Weighted clusters for the spin-1/2 XY model on the NiAs net, Δ = 0

Spins 1/2 sit on the infinite NiAs net (octahedral and trigonal-prismatic sites). Its 3D cell has four sites (A1, A2, B1, B2), and B1(1,0,0) is B1 shifted by (1,0,0) cells. Each cell's twelve bonds are equivalent, with J = 1: A1–B1, A1–B1(1,0,0), A1–B1(0,−1,0), A1–B2, A1–B2(−1,0,0), A1–B2(0,1,0), A2–B1, A2–B1(1,0,0), A2–B1(0,−1,0), A2–B2(0,0,−1), A2–B2(−1,0,−1), A2–B2(0,1,−1).
H = Σ J (SˣᵢSˣⱼ + SʸᵢSʸⱼ + Δ SᶻᵢSᶻⱼ) counts each bond once, with Δ = 0 and ħ = 1. Bound the ground-state energy per site, e.

Bounds are rounded outwards (lower ones down, upper ones up). Gaps and percentages come from the printed numbers.

Let t be the mean of ⟨SˣSˣ + SʸSʸ⟩ over the bonds and z that of ⟨SᶻSᶻ⟩ over the bonds. Then e = 3t. One bond splits by its total Sᶻ, with levels −0.5, 0.5, 0. Term by term, e ≥ −3 × 0.5 = −1.5000.

Any state bounds e from above. These repeat a unit along the given cell vectors, perhaps with commuting or disjoint gates on top, so that interval arithmetic can evaluate them on the infinite lattice.
optimized unit | repeated by | e ≤
four unentangled spins | (1,0,0) (0,1,0) (0,0,1) | −0.75 + 10⁻⁶
four spins with 12 commuting gates exp(−iθSᶻSᶻ), one a bond, in local axes | (1,0,0) (0,1,0) (0,0,1) | −0.7864
one 16-site cluster | (1,2,0) (1,0,1) (1,0,−1) | −0.7720
one 16-site cluster joined by four 4-site gates | (1,2,0) (1,0,1) (1,0,−1) | −0.7820

For Anderson's cluster bound, spread one cell's total couplings, 12 for t and 0 for z, over the matching terms in a cluster, to make an operator W. Averaged over its symmetry copies, ⟨W⟩ = 4e in the ground state, so e ≥ λ/4 for its lowest eigenvalue λ. The weights can be tuned, and other terms added with weights that cancel over equivalent places, since neither changes that average. These are six of 50 clusters tried with tuned weights, each the best trade-off of bound and simplicity in its size range, except V, picked as a weaker contrast:
I, A1 with four of its six neighbours: A1, B1, B2, B1(1,0,0), B1(0,−1,0)
II, A1 with its six neighbours: A1, B1, B2, B1(1,0,0), B1(0,−1,0), B2(−1,0,0), B2(0,1,0)
III, A1 with its six neighbours and two further sites: A1, B1, B2, B1(1,0,0), B1(0,−1,0), B2(−1,0,0), B2(0,1,0), A2, A2(0,0,1)
IV, a bond with eight of its ten neighbours and two further sites: A1, B1, A2, B2, B2(−1,0,0), B2(0,1,0), A1(−1,0,0), A1(0,1,0), B1(1,0,0), B1(0,−1,0), A1(1,0,0), A1(0,−1,0)
V, a hexagon with six of its 19 neighbours: A1, B1, A1(−1,0,0), B1(−1,−1,0), A1(−1,−1,0), B1(0,−1,0), A2, A2(−1,0,0), A2(−1,−1,0), B1(1,0,0), B1(−1,0,0), B1(−1,−2,0)
VI, a bond with its ten neighbours and two further sites: A1, B1, A2, B2, B2(−1,0,0), B2(0,1,0), A1(−1,0,0), A1(0,1,0), B1(1,0,0), B1(0,−1,0), A2(−1,0,0), A2(0,1,0), A1(1,0,0), A1(0,−1,0)

The table has certified lower bounds on e, with the number of free weights in brackets. The gap is from a row's best bound to the best trial state's energy, relative to that energy's magnitude, 0.7864.
cluster | sites | bonds | equal weights | tuned weights | added pair terms | added four-site terms | gap | seconds
I | 5 | 4 | −0.9186 | −0.9186 (4) | −0.9186 (6) | −0.9186 (9) | 17% | 0.1
II | 7 | 6 | −0.8661 | none free | none free | none free | 10% | 0.1
III | 9 | 12 | −0.8839 | −0.8557 (2) | none free | −0.8557 (7) | 8.8% | 0.5
IV | 12 | 17 | −0.8870 | −0.8425 (18) | −0.8382 (52) | not run | 6.6% | 5
V | 12 | 18 | −0.8860 | −0.8663 (2) | −0.8656 (4) | −0.8655 (14) | 10% | 2
VI | 14 | 19 | −0.8717 | −0.8291 (20) | −0.8228 (70)* | not run | 4.6% | 54
A * marks a search that stopped early. On VI, tuned weights close 50% of the gap from −0.8717 and added pair terms 7.4%. The 9 sites of III beat the 12 of V by 0.0098.

Number the sites of III from 1 to 9. Each row's terms share its weight evenly.
for | terms | equal weight | mean in a ground state of that W | tuned weight
t | 1–2, 1–3, 1–4, 1–5, 1–6, 1–7 | 6 | −0.276 | 10.4
t | 2–8, 3–9, 4–8, 5–8, 6–9, 7–9 | 6 | −0.313 | 1.6
z | 1–2, 1–3, 1–4, 1–5, 1–6, 1–7 | 0 | −0.041 | 0.3
z | 2–8, 3–9, 4–8, 5–8, 6–9, 7–9 | 0 | −0.075 | −0.3
Equal weights let t be −0.313 on 2–8 but −0.276 on the equivalent 1–2. Tuning gives these two terms the weights 0.27 and 1.7, and both means become −0.285 in a mixture of the tuned W's lowest states. For total Sᶻ = 1/2, 3/2, 5/2, 7/2, 9/2, W's lowest levels are −3.4225, −3.2543, −2.8858, −2.2105, 0.0000. With these rounded weights, interval Cholesky factorization proves W ≥ −3.4226, so e ≥ −0.8557.

The best lower bound is the table's entry for VI with added pair terms, whose certificate isn't printed. So −0.8228 ≤ e ≤ −0.7864, which is 0.0364 to 0.0728 below the unentangled state's −0.75. Quantum Monte Carlo on 1024 sites at temperature 1/40 gives an uncertified −0.7921 ± 0.0002, 84% of the way from the lower bound to the upper.
uncertified mean | optimum of cluster VI | best trial state | difference × coefficient in e
t | −0.2742 | −0.2621 | 0.0363
z | −0.0308 | −0.0236 | 0.0000
The last column adds up to 0.0363, which differs from cluster VI's gap of 0.0364 as its optimum's means are only approximate.

Retuning cluster IV, without added terms, at other values of Δ gives these bounds, beside its uncertified means:
Δ | e ≥ | t | z
−0.6 | −0.7814 | −0.28 | −0.03
−0.4 | −0.8000 | −0.28 | −0.03
−0.2 | −0.8204 | −0.28 | −0.04
0.2 | −0.8666 | −0.28 | −0.04
0.4 | −0.8930 | −0.28 | −0.05
0.8 | −0.9558 | −0.27 | −0.06
Used as a trial state at another Δ, the original ground state has energy e + (3z)(Δ), which can't be below that row's bound. Since e ≤ −0.7864, Δ = 0.8 gives z ≥ (−0.9558 + 0.7864)/2.4 ≥ −0.071 and Δ = −0.6 gives z ≤ (−0.7814 + 0.7864)/(−1.8) ≤ −0.002.